Cluster expansion of a lattice gas on the strained honeycomb lattice: how to share the energy among clusters

The infinite strained honeycomb lattice has sites (0,0), (0,2), repeated with periods (1,3) and (−1,3), with metric R² = 4x² + y². Each site has an occupation n = 0 or 1, and H = Σ V nᵢnⱼ + Σ W nᵢnⱼnₖ − Σ μ nᵢ, counting each pair once, with couplings labelled by symmetry class. W₁ acts on every image of the triangle (1,−1), (0,0), (0,2) (2 per site). W₂ acts on every image of the triangle (1,−1), (0,0), (2,0) (1 per site).

class | R² | example | pairs per site
1 | 4 | (0,0) to (0,2) | 1/2
2 | 5 | (1,−1) to (0,0) | 1
4 | 16 | (0,0) to (2,0) | 1

Bound the ground-state energy per site, E₀, for (V₁, V₂, V₄, W₁, W₂, μ) = (8, −7, 3, 4, −2, 15), (−8, 5, 5, −2, 1, 9) and (5, 1, 1, 1, 2, 7).

With spatial averages θ = ⟨n⟩, P = ⟨nᵢnⱼ⟩ and T = ⟨nᵢnⱼnₖ⟩, the energy per site is E = (1/2)V₁P₁ + V₂P₂ + V₄P₄ + 2W₁T₁ + W₂T₂ − μθ. If a cluster's energy ε averages to E over its symmetry images, then E₀ ≥ min ε. Equal shares divide each coefficient by the number of such terms in the cluster. Optimized shares, from a linear program, move weight between terms that are congruent under the lattice's symmetries. Consistent marginals also allow differences of congruent products that are not in H, which average to zero too. Every bound is checked exactly on all states. The clusters need not be nested, and a site's letter also stands for its value.

sites | cluster | terms in θ, P₁, P₂, P₄, T₁, T₂ | states up to symmetry
4 | a (−1,−1), b (1,−1), c (0,0), d (0,2) | 4, 1, 2, 1, 2, 1 | 12
6 | a (1,−1), b (0,0), c (2,0), d (0,2), e (2,2), f (1,3) | 6, 2, 4, 2, 4, 2 | 24
8 | a (1,−3), b (1,−1), c (0,0), d (2,0), e (0,2), f (2,2), g (1,3), k (1,5) | 8, 4, 4, 2, 8, 2 | 88
10 | a (−1,−1), b (1,−1), c (−2,0), d (0,0), e (2,0), f (−2,2), g (0,2), k (2,2), l (−1,3), m (1,3) | 10, 3, 8, 6, 8, 6 | 288
12 | a (1,−3), b (−1,−1), c (1,−1), d (3,−1), e (0,0), f (2,0), g (0,2), k (2,2), l (−1,3), m (1,3), o (3,3), p (1,5) | 12, 4, 8, 6, 12, 6 | 1120

The 6-site cluster can be checked by hand. The table below lists its states up to symmetry, with their sums of the terms in θ, P₁, P₂, P₄, T₁, T₂, and their energies.
For (8, −7, 3, 4, −2, 15), equal shares for (θ, P₁, P₂, P₄, T₁, T₂) are (−5/2, 2, −7/4, 3/2, 2, −1), which gives ε₁ ≥ −27/2. Adding 3(a + f) − (3/2)(b + c + d + e), which averages to 0, gives ε₁′ ≥ −21/2.
For (−8, 5, 5, −2, 1, 9), equal shares are (−3/2, −2, 5/4, 5/2, −1, 1/2), which gives ε₂ ≥ −15/2. Adding (5/6)(a + f) − (5/12)(b + c + d + e), which averages to 0, gives ε₂′ ≥ −20/3.
For (5, 1, 1, 1, 2, 7), equal shares are (−7/6, 5/4, 1/4, 1/2, 1/2, 1), which gives ε₃ ≥ −25/6. Adding (11/12)(a + f) − (11/24)(b + c + d + e), which averages to 0, gives ε₃′ ≥ −13/4.

abcdef | sums of its terms | 4ε₁ | 4ε₁′ | 4ε₂ | 12ε₂′ | 12ε₃ | 8ε₃′
000000 | 0, 0, 0, 0, 0, 0 | 0 | 0 | 0 | 0 | 0 | 0
000001 | 1, 0, 0, 0, 0, 0 | −10 | 2 | −6 | −8 | −14 | −2
000010 | 1, 0, 0, 0, 0, 0 | −10 | −16 | −6 | −23 | −14 | −13
000011 | 2, 0, 1, 0, 0, 0 | −27 | −21 | −7 | −16 | −25 | −13
000110 | 2, 0, 0, 1, 0, 0 | −14 | −26 | −2 | −16 | −22 | −22
000111 | 3, 0, 2, 1, 0, 1 | −42 | −42 | 4 | 12 | −18 | −12
001001 | 2, 0, 0, 0, 0, 0 | −20 | −14 | −12 | −31 | −28 | −15
001010 | 2, 1, 0, 0, 0, 0 | −12 | −24 | −20 | −70 | −13 | −16
001011 | 3, 1, 1, 0, 1, 0 | −21 | −21 | −25 | −75 | −18 | −12
001100 | 2, 0, 0, 0, 0, 0 | −20 | −32 | −12 | −46 | −28 | −26
001101 | 3, 0, 1, 0, 0, 0 | −37 | −37 | −13 | −39 | −39 | −26
001110 | 3, 1, 0, 1, 0, 0 | −16 | −34 | −16 | −63 | −21 | −25
001111 | 4, 1, 2, 1, 1, 1 | −36 | −42 | −14 | −47 | −11 | −11
011001 | 3, 0, 0, 1, 0, 0 | −24 | −24 | −8 | −24 | −36 | −24
011011 | 4, 1, 1, 1, 1, 0 | −25 | −31 | −21 | −68 | −26 | −21
011110 | 4, 2, 0, 2, 0, 0 | −12 | −36 | −20 | −80 | −14 | −24
011111 | 5, 2, 2, 2, 2, 1 | −24 | −36 | −22 | −76 | 2 | −6
100001 | 2, 0, 0, 0, 0, 0 | −20 | 4 | −12 | −16 | −28 | −4
100011 | 3, 0, 1, 0, 0, 0 | −37 | −19 | −13 | −24 | −39 | −15
100111 | 4, 0, 2, 1, 0, 1 | −52 | −40 | −2 | 4 | −32 | −14
101011 | 4, 1, 2, 0, 2, 0 | −30 | −18 | −30 | −80 | −23 | −8
101101 | 4, 0, 2, 0, 0, 0 | −54 | −42 | −14 | −32 | −50 | −26
101111 | 5, 1, 3, 1, 2, 1 | −45 | −39 | −19 | −52 | −16 | −7
111111 | 6, 2, 4, 2, 4, 2 | −36 | −36 | −24 | −72 | 18 | 12

For (8, −7, 3, 4, −2, 15), take particles only where y ≡ 0, 5 mod 6 (4-site cell). Its moments (θ, P₁, P₂, P₄, T₁, T₂) are (1/2, 0, 1/2, 1/2, 0, 1/2), so E₀ ≤ −21/2. The table gives a lowest state of each cluster under equal shares, and its lower bounds. Gaps, in brackets, are relative to the ordering energy (a uniformly random configuration’s energy minus this one’s), −27/4 + 21/2 = 15/4. Consistent marginals gain nothing over optimized shares on these clusters.

sites | lowest state | equal | optimized
4 | 1110 | −69/4 (180%) | −53/5 (2.7%)
6 | 101101 | −27/2 (80%) | −21/2
8 | 01110011 | −91/8 (23%) | −21/2
10 | 1101010111 | −40/3 (76%) | −21/2
12 | 011111001011 | −13 (67%) | −21/2

So E₀ = −21/2. On 4 sites equal shares pick 1110, which, averaged over the cluster's symmetries, gives ⟨a⟩ = 1 but ⟨d⟩ = 0, although these are congruent.

For (−8, 5, 5, −2, 1, 9), take vacancies only where x ≡ 0 mod 3 (6-site cell). Its moments are (2/3, 2/3, 1/3, 1/3, 1/3, 0), so E₀ ≤ −20/3. Gaps, in brackets, are relative to the ordering energy, −27/8 + 20/3 = 79/24. Consistent marginals gain nothing over optimized shares on these clusters.

sites | lowest state | equal | optimized
4 | 0111 | −41/4 (109%) | −20/3
6 | 101011 | −15/2 (25%) | −20/3
8 | 11010111 | −37/4 (78%) | −20/3
10 | 0110110101 | −469/60 (35%) | −20/3
12 | 101011110101 | −49/6 (46%) | −20/3

So E₀ = −20/3.

For (5, 1, 1, 1, 2, 7), take particles only where x + y ≡ 0 mod 4 (4-site cell). Its moments are (1/2, 0, 1/4, 0, 0, 0), so E₀ ≤ −13/4. Gaps, in brackets, are relative to the ordering energy, −15/8 + 13/4 = 11/8. Consistent marginals gain nothing over optimized shares on these clusters.

sites | lowest state | equal | optimized
4 | 1101 | −17/4 (73%) | −13/4
6 | 101101 | −25/6 (67%) | −13/4
8 | 10011001 | −7/2 (18%) | −13/4
10 | 1101010111 | −56/15 (35%) | −13/4
12 | 110101101011 | −53/12 (85%) | −13/4

So E₀ = −13/4. On 4 sites equal shares pick 1101, which gives ⟨c⟩ = 0 but ⟨d⟩ = 1.

The linear programs for the two largest clusters took 0.1 s on 10 sites and 0.5 s on 12 sites.